Local energies of the spin-½ Ising AB₂ chain with a field along x

Each cell n ∈ ℤ has spins aₙ, bₙ and cₙ of length ½ (ħ = 1), and

H = Σₙ [−aᶻₙbᶻₙ − aᶻₙcᶻₙ − bᶻₙaᶻₙ₊₁ − cᶻₙaᶻₙ₊₁ − 0.5 (aˣₙ + bˣₙ + cˣₙ)].

Bound the ground-state energy per cell, e, by Barta's inequality with Jastrow functions.

Bounds are rounded outwards (lower ones down, upper ones and ⟨H⟩ up), but a fraction's decimal after ≈ is rounded to the nearest. Gaps come from the printed bounds.

No off-diagonal element in the z basis is positive. The ground state is then nonnegative, so for any ψ > 0, e is an average of the local energy Hψ/ψ per cell over configurations, and at least its minimum. A pattern lists the sites in the order a₁, b₁, c₁, a₂, … and repeats.

For ψ = 1 the local energy is −1.75 on ↑↑↑, −0.75 on ↑↑↓, 0.25 on ↑↓↓ and −1.25 on ↑↑↑↑↑↓, and a search of all patterns finds nothing lower than −1.75.

For ψ = Πₙ u^(2 (aᶻₙbᶻₙ + bᶻₙcᶻₙ + cᶻₙaᶻₙ₊₁)), lowering aᶻₙ multiplies ψ by u^(−2cᶻₙ₋₁ − 2bᶻₙ); lowering bᶻₙ, by u^(−2aᶻₙ − 2cᶻₙ); lowering cᶻₙ, by u^(−2bᶻₙ − 2aᶻₙ₊₁) (with the values before the move).

pattern | local energy | at u = 4/3
↑↑↑ | −1 − 0.75u⁻² | −1.4219
↑↑↓ | −0.5 − 0.25u² | −0.9444
↑↓↓ | 0.5 − 0.25u² | 0.0556
↑↑↑↑↑↓ | −0.75 − 0.375u⁻² − 0.125u² | −1.1832
↑↓↑↓↑↓ | −0.75u² | −1.3333

Each piece of the local energy depends on at most three consecutive spins, so a configuration is a path through overlapping words, and the lowest is a cycle. The table shows a few, including the lowest from a search of them all, the pattern ↑↑↑, so e ≥ −91/64 ≈ −1.4219.

For ψ = Πₙ u^(2 (aᶻₙbᶻₙ + aᶻₙcᶻₙ + bᶻₙaᶻₙ₊₁ + cᶻₙaᶻₙ₊₁)) v^(2 (bᶻₙcᶻₙ + cᶻₙbᶻₙ₊₁)), lowering aᶻₙ multiplies ψ by u^(−2bᶻₙ₋₁ − 2cᶻₙ₋₁ − 2bᶻₙ − 2cᶻₙ); lowering bᶻₙ, by u^(−2aᶻₙ − 2aᶻₙ₊₁) v^(−2cᶻₙ₋₁ − 2cᶻₙ); lowering cᶻₙ, by u^(−2aᶻₙ − 2aᶻₙ₊₁) v^(−2bᶻₙ − 2bᶻₙ₊₁).

pattern | local energy | at u = 3/2, v = 7/6
↑↑↑ | −1 − 0.25u⁻⁴ − 0.5u⁻²v⁻² | −1.21265
↑↑↓ | −0.25 − 0.25(u⁻²v² + u²v²) | −1.1669
↑↓↓ | 1 − 0.5u²v⁻² − 0.25u⁴ | −1.0922
↑↑↑↑↑↓ | −0.5 − 0.125(u⁻²v⁻² + u²v²) − 0.5u⁻² | −1.1459

With words of five spins, the search finds no cycle below the pattern ↑↑↑, so e ≥ −1.2127.

A matrix-product state of bond dimension 8 gives e ≤ −1.15469. Each row below optimizes one factor for every product of z components of its type and of even degree. Distances count places in the order above. The factors printed above were simplified, so a row of the same type can do better. A gap is the distance to −1.15469 as a fraction of |e| ≈ 1.15469.

products | factors | e ≥ | gap | some lowest patterns | ⟨H⟩ in ψ | time
pairs, distance ≤ 1 | 3 | −1.402 | 21% | ↑↑↑, ↑↓↑↓↑↓ | −0.878 | 0.01 s
pairs, distance ≤ 2 | 6 | −1.202 | 4.1% | ↑↑↑, ↑↑↓, ↓↑↑ | −1.058 | 0.01 s
pairs, distance ≤ 3 | 9 | −1.183 | 2.5% | ↑↑↑, ↓↓↓, ↓↑↓↓↓↑↓↓↓ | −1.075 | 0.02 s
pairs, distance ≤ 4 | 12 | −1.178 | 2.0% | ↑↑↑, ↓↓↓, ↑↑↑↑↑↓ | −1.090 | 0.07 s
pairs, distance ≤ 5 | 15 | −1.177 | 1.9% | ↑↑↑, ↓↓↓, ↑↑↑↑↑↓ | −1.097 | 0.08 s
pairs, distance ≤ 6 | 18 | −1.175 | 1.8% | ↑↑↑, ↓↓↓, ↑↑↑↑↑↓ | not computed | 0.4 s
degree ≤ 4, distance ≤ 3 | 12 | −1.173 | 1.6% | ↑↑↑, ↑↑↓, ↑↓↑ | −1.091 | 0.05 s
degree ≤ 4, distance ≤ 4 | 24 | −1.1622 | 0.65% | ↑↑↑, ↑↑↓, ↑↓↑ | −1.115 | 0.2 s

So local energies and that state give −1.1622 ≤ e ≤ −1.15469. The lower bound comes from the optimized factors of the row “degree ≤ 4, distance ≤ 4”, by a separate certificate that is not printed. For comparison, locally translation-invariant density matrices on seven spins give e ≥ −1.1565 (0.1 s), a gap of 0.00181, which is 4.1 times narrower than the 0.00751 of local energies. Altogether, with those density matrices, −1.1565 ≤ e ≤ −1.15469.